Antiferromagnetic spin-1 bosons on the honeycomb lattice at filling 1

Each site of the infinite honeycomb lattice holds any number of spin-1 bosons, with Cartesian components a, b, c, total number n and total spin S. A site has 3 neighbours.
H = −Σ_⟨ij⟩ K_ij + Σ u_i, with K_ij = a_i†a_j + b_i†b_j + c_i†c_j + h.c. and u = (5/2)n(n − 1) + ½(S² − 2n).
Bound e, the lowest energy per site at mean density ⟨n⟩ = 1.

Bounds and percentage ranges are rounded outwards (lower ends down, upper ends up). Gaps and other percentages come from the printed numbers.

Anderson's bound writes H as a sum of overlapping cluster Hamiltonians h, each at least its lowest level. Single bonds need no chemical potential here. Each h conserves N = Σ n, so small N can be diagonalized (levels at or near the minimum are rounded down, to certified floors). For the tail of large N, h is bounded by a sum of one-site floors, since ±K_ij ≤ n_i + n_j, and S² ≥ 0 gives u ≥ −(7/2)n + (5/2)n².
A bond has h = −K₁₂ + (1/3)(u₁ + u₂). For N = 0…4 the lowest levels are 0, −1, −1.5616, −1.167, −0.281. For whole n the floor is (5/6)n² − (13/6)n ≥ 2n − 5 on each end, so h ≥ 2N − 10, which is at least 0 from N = 5 on. So e ≥ 3/2 × (−1.5616) ≥ −2.343.

Trial states bound e from above. The best Gutzwiller product of one-site states that was found has probabilities P(0), P(1), … ≈ 0.225, 0.568, 0.191, 0.016, <0.001, … with a condensate amplitude of 0.91. From its unrounded amplitudes, on-site energy 1.074 and hopping −2.495 give e ≤ −1.421. Products of clusters of 2 sites, holding 1/3 of the bonds, give −1.453.

In the table, a cluster's bonds first have equal weights within a class, each with its share of its ends. Then each u, n and bond gets its own weight. The chemical potential is optimized for every entry. Sectors up to the listed N are certified one by one, on symmetric states, which hold the lowest level by Perron–Frobenius. A star is all the bonds at one site. Gaps from the reweighted bounds to −1.453 are relative to T = 2.50, the size of the hopping energy in the cluster product.
clusters | sites | N ≤ | states in the largest sector | e ≥ (equal) | e ≥ (reweighted) | gap | seconds
bonds | 2 | 11 | 2184 | −2.343 | −2.343 | 36% | 0.2
pairs of adjacent bonds | 3 | 8 | 6582 | −1.944 | −1.935 | 19% | 0.5
stars | 4 | 10 | 64500 | −1.844 | −1.837 | 15% | 6

Once averaged over the lattice's symmetries, a state has the same ⟨n⟩, ⟨u⟩ and ⟨K⟩ throughout each class, and reweighting exploits that. The optimum of the equally weighted stars has these uncertified averages:
part | averages | its best share of the class's u or K
α: 1 site of degree 3 | ⟨n⟩ = 1.00, ⟨u⟩ = 0.92 | 0.60
β: 3 sites of degree 1 | ⟨n⟩ = 1.00, ⟨u⟩ = 0.78 | 0.40
3 bonds α–β | ⟨K⟩ = 1.79 | 1.00
After reweighting, ⟨u⟩ = 0.85 on sites and ⟨K⟩ = 1.79 on bonds. Leaving the weights of n or of u unoptimized gives −1.837 or −1.844. With all weights free, also making equivalent sites agree on every P(n) up to n = 4 gives −1.836. At the reweighted optimum (−1.837) the 4-site cluster has N = 4, and P(n) ≈ 0.211, 0.588, 0.191, 0.010, <0.001, … on a site of degree 3, against 0.222, 0.572, 0.191, 0.015, <0.001, … in the cluster product. Thus −1.836 ≤ e ≤ −1.453, and the Gutzwiller bound is too high by 1.2% to 17% of T.

With the hopping scaled by s, using reweighted pairs of adjacent bonds:
s | e ≥ | Gutzwiller e ≤
1/4 | −0.182 | −0.001
1/2 | −0.661 | −0.305
3/4 | −1.271 | −0.823
5/4 | −2.627 | −2.062
3/2 | −3.335 | −2.730
2 | −4.777 | −4.111
As e is concave in s, the true hopping energy at s = 1 is at least (−4.777 + 1.453)/1 = −3.324 and at most (−1.453 + 0.182)/0.75 < −1.694.